The hyperfine ground state of a copper complex with 13 nuclei

A spin 1/2, S₁, has H = Σ A S₁·I (model values, MHz) with 1 × ⁶³Cu (I = 3/2, A = 30), 8 × ¹⁴N (I = 1, A = 15) and 4 × ¹⁴N (I = 1, A = 6). Bound the lowest energy E₀.

Bounds are rounded outwards (lower ones down, upper ones up), term by term in the sums for δ. Errors come from the printed bounds.

E₀ is at least the sum of the minima of H's parts, and for spins a ≤ b a dot product lies between −a(b+1) and ab. Nucleus by nucleus, E₀ ≥ −30×(1/2)×(3/2 + 1) − 8×15×(1/2)×(1 + 1) − 4×6×(1/2)×(1 + 1) = −181.5.

Call the groups' total spins S₂ to S₄. A star of bonds has no sign problem, so by Perron–Frobenius the ground state has each at its largest size, K = 3/2 for S₂, 8×1 = 8 for S₃ and 4×1 = 4 for S₄. Lieb–Mattis gives its total spin, S = |3/2 + 8 + 4 − 1/2| = 13. The collinear state gives E₀ ≤ −(1/2)×(30×3/2 + 15×8 + 6×4) = −94.5, and group by group E₀ ≥ −30×(1/2)×(3/2 + 1) − 15×(1/2)×(8 + 1) − 6×(1/2)×(4 + 1) = −120.

Slice the couplings into nested layers, each with one coupling to a sum of spins S(…):
  15 S₁·S₂ ≥ −15×(1/2)×(3/2 + 1) = −18.75
  9 S₁·S(2,3) ≥ −9×(1/2)×(19/2 + 1) = −47.25
  6 S₁·S(2,3,4) ≥ −6×(1/2)×(27/2 + 1) = −43.5
So E₀ ≥ −109.5.

For spin 1/2 and A > 0 the ground state has every group up and the central spin down, mixed with single flip-flops. Its energy is −ΣAK/2 − δ, where the secular equation reads δ = Σ A²K/(2ΣAK + 2δ − A). Here 2ΣAK = 378 and A²K = 30²×3/2 = 1350, 15²×8 = 1800, 6²×4 = 144. The right side falls with δ, so upper and lower bounds alternate, starting from half the largest A:
  δ ≤ 15 gives δ ≥ 1350/378 + 1800/393 + 144/402 ≥ 3.571 + 4.58 + 0.358 = 8.509
  δ ≥ 8.509 gives δ ≤ 1350/365.018 + 1800/380.018 + 144/389.018 ≤ 3.699 + 4.737 + 0.371 = 8.807
  δ ≤ 8.807 gives δ ≥ 1350/365.614 + 1800/380.614 + 144/389.614 ≥ 3.6924 + 4.7292 + 0.3695 = 8.7911
  δ ≥ 8.7911 gives δ ≤ 1350/365.5822 + 1800/380.5822 + 144/389.5822 ≤ 3.6928 + 4.7296 + 0.3697 = 8.7921
So E₀ ≥ −(378/4 + 8.7921) = −103.2921, and E₀ ≤ −103.2911.

From above, couple spins of sizes a and b to c (a ⊗ b → c), step by step. In a coupled state Sᵢ acts as gᵢS(X) (projection theorem), with g = 1 at first. Joining X to Y adds the energy G times the product S(X)·S(Y), where G = Σ A gᵢgⱼ over the bonds between them:
  Align S(2,3) to 19/2: g = 3/19 for spin 3/2 and 16/19 for spin 8.
  S₁ with S(2,3), 1/2 ⊗ 19/2 → 9: product (90 − 0.75 − 99.75)/2 = −5.25, G = 30×(3/19) + 15×(16/19) = 330/19, energy −3465/38; g scales by (0.75 − 5.25)/90 = −1/20 and 21/20.
  S(1,2,3) with S₄, 9 ⊗ 4 → 13: product (182 − 90 − 20)/2 = 36, G = 6×(−1/20) = −0.3, energy −10.8.
So E₀ ≤ −3465/38 − 10.8 < −101.98, with S = 13.

Diagonalizing 4 states certifies −103.2920 ≤ E₀ ≤ −103.2919 MHz. Measured from the upper end, and relative to the 8.7919 that it gains below the collinear state, the errors are 890% for nuclei, 190% for groups, 71% for layers, <0.01% for δ's lower bound on E₀ and 15% for the coupled state. At total Sᶻ = 13, ⟨Sᶻ⟩ ≈ −0.455 for S₁, 1.481 for S₂, 7.976 for S₃ and 3.998 for S₄.